XY chain of seven spins with a mode that reaches two spins

With Pauli matrices X, Y, Z, and no cut-off on the quanta, whose energy is the unit,
H = h + a†a + gV(a + a†), g = 1,
h = 0.5(X₁X₂ + Y₁Y₂ + X₂X₃ + Y₂Y₃ + X₃X₄ + Y₃Y₄ + X₄X₅ + Y₄Y₅ + X₅X₆ + Y₅Y₆ + X₆X₇ + Y₆Y₇),
V = Z₄ + Z₆.
Enclose the lowest energy E.

Bounds are rounded outwards (lower ones down, upper ones up). Gaps come from the printed numbers.

h has the lowest level −4.027. With |A|² = A†A, dropping |a + gV|² leaves h − V² ≥ −6.701, where
V² = 2 + 2Z₄Z₆.
The bound ignores the commutators
C = [h, V] = −i(X₃Y₄ − Y₃X₄ − X₄Y₅ + Y₄X₅ + X₅Y₆ − Y₅X₆ − X₆Y₇ + Y₆X₇),
D = [V, C] = −2(X₃X₄ + Y₃Y₄ + X₄X₅ + Y₄Y₅ + X₅X₆ + Y₅Y₆ + X₆X₇ + Y₆Y₇),
C†C = 8 − 2(Z₃Z₄ − X₃X₅ − Y₃Y₅ + Z₄Z₅ − X₄X₆ − Y₄Y₆ + Z₅Z₆ − X₅X₇ − Y₅Y₇ + Z₆Z₇) + 2(X₃Y₄X₅Y₆ − X₃Y₄Y₅X₆ − Y₃X₄X₅Y₆ + Y₃X₄Y₅X₆ − X₃Y₄X₆Y₇ + X₃Y₄Y₆X₇ + Y₃X₄X₆Y₇ − Y₃X₄Y₆X₇ + X₄Y₅X₆Y₇ − X₄Y₅Y₆X₇ − Y₄X₅X₆Y₇ + Y₄X₅Y₆X₇).

Eigenstates have ⟨[H, Va]⟩ = ⟨(C − V)a − gV²⟩ = 0. Adding cg times this and its adjoint turns the square into |a + g(1 − c)V − gcC|², and leaves h − g²[(1 + c²)V² − c(1 − c)D + c²C†C]. Its lowest level, a lower bound on E for any c, is at least −6.470 at c = 0.03, −6.343 at 0.05, −6.108 at 0.1, −6.154 at 0.15 and −6.693 at 0.2 (near the best of eleven values tried, 40 ms in all). For c = 0.1 the operator is
h − 1.01V² + 0.09D − 0.01C†C = −2.1 + 0.5(X₁X₂ + Y₁Y₂ + X₂X₃ + Y₂Y₃) + 0.32(X₃X₄ + Y₃Y₄ + X₄X₅ + Y₄Y₅ + X₅X₆ + Y₅Y₆ + X₆X₇ + Y₆Y₇) + 0.02(Z₃Z₄ − X₃X₅ − Y₃Y₅ + Z₄Z₅ − X₄X₆ − Y₄Y₆ + Z₅Z₆ − X₅X₇ − Y₅Y₇ + Z₆Z₇) − 2.02Z₄Z₆ − 0.02(X₃Y₄X₅Y₆ − X₃Y₄Y₅X₆ − Y₃X₄X₅Y₆ + Y₃X₄Y₅X₆ − X₃Y₄X₆Y₇ + X₃Y₄Y₆X₇ + Y₃X₄X₆Y₇ − Y₃X₄Y₆X₇ + X₄Y₅X₆Y₇ − X₄Y₅Y₆X₇ − Y₄X₅X₆Y₇ + Y₄X₅Y₆X₇).

The adiabatic bound works with the coordinate q = (a + a†)/2 instead. The zero-point energy of an oscillator of frequency κ gives a†a ≥ (1 − κ²)q² − (1 − κ)/2, and what is left can be minimized at each q. The lowest level of h + 2qV is concave in q, so it lies above its chords, and its slope is at most 4 in size. At q = 0, ±0.4, …, ±2.4 it is at least −4.028, −4.509, −5.594, −6.927, −8.369, −9.866, −11.395. With κ = 0.05 the worst piece is −2.381 − 3.7425q + 0.9975q² − 0.475, at q ≈ 1.876, so E ≥ −6.367. A finer and wider grid gives −6.362 at κ = 0.05, and a coherent state at q = 1.9 gives E ≤ −5.877.

Ritz gives −4.572 with 1 quantum, −4.938 with 2, −5.490 with 4, −5.874 with 8 and −5.9100721 with 16. From below, E ≥ x if every 128×128 pivot Fₙ = h + n − x − (n + 1)g²VFₙ₊₁⁻¹V is positive, where a completed square shows Fₙ ≥ n/2 for large n. With that and Ritz at 33 quanta, E is in [−5.9100761, −5.9100760] (0.5 s). Relative to the shift from h's level (≈ 1.88) the gaps are 42% (square), 11% (commutator) and 24% (adiabatic).

uncertified means | h | V² | D | C†C
lowest level at c = 0 | −3.49 | 3.21 | 8.46 | 8.00
at c = 0.1 | −3.12 | 3.51 | 6.89 | 6.40
Ritz state, with ⟨a†a⟩ ≈ 3.4 | −2.40 | 3.72 | 3.98 | 15.25

As g varies, with the lower bounds on the left:
g | square | commutator (c) | adiabatic (κ) | E | coherent state
0.25 | −4.156 | −4.092 (0.2) | −4.088 (0.88) | [−4.066, −4.065] | −4.027
0.5 | −4.575 | −4.314 (0.2) | −4.289 (0.55) | [−4.206, −4.205] | −4.027
0.75 | −5.383 | −4.818 (0.2) | −4.932 (0.15) | [−4.629, −4.628] | −4.471
1 | −6.701 | −6.108 (0.1) | −6.362 (0.05) | [−5.911, −5.910] | −5.877
1.5 | −11.110 | −10.695 (0.05) | −11.120 (0.05) | [−10.628, −10.627] | −10.620
2 | −17.822 | −17.560 (0.03) | −18.032 (0) | [−17.534, −17.533] | −17.531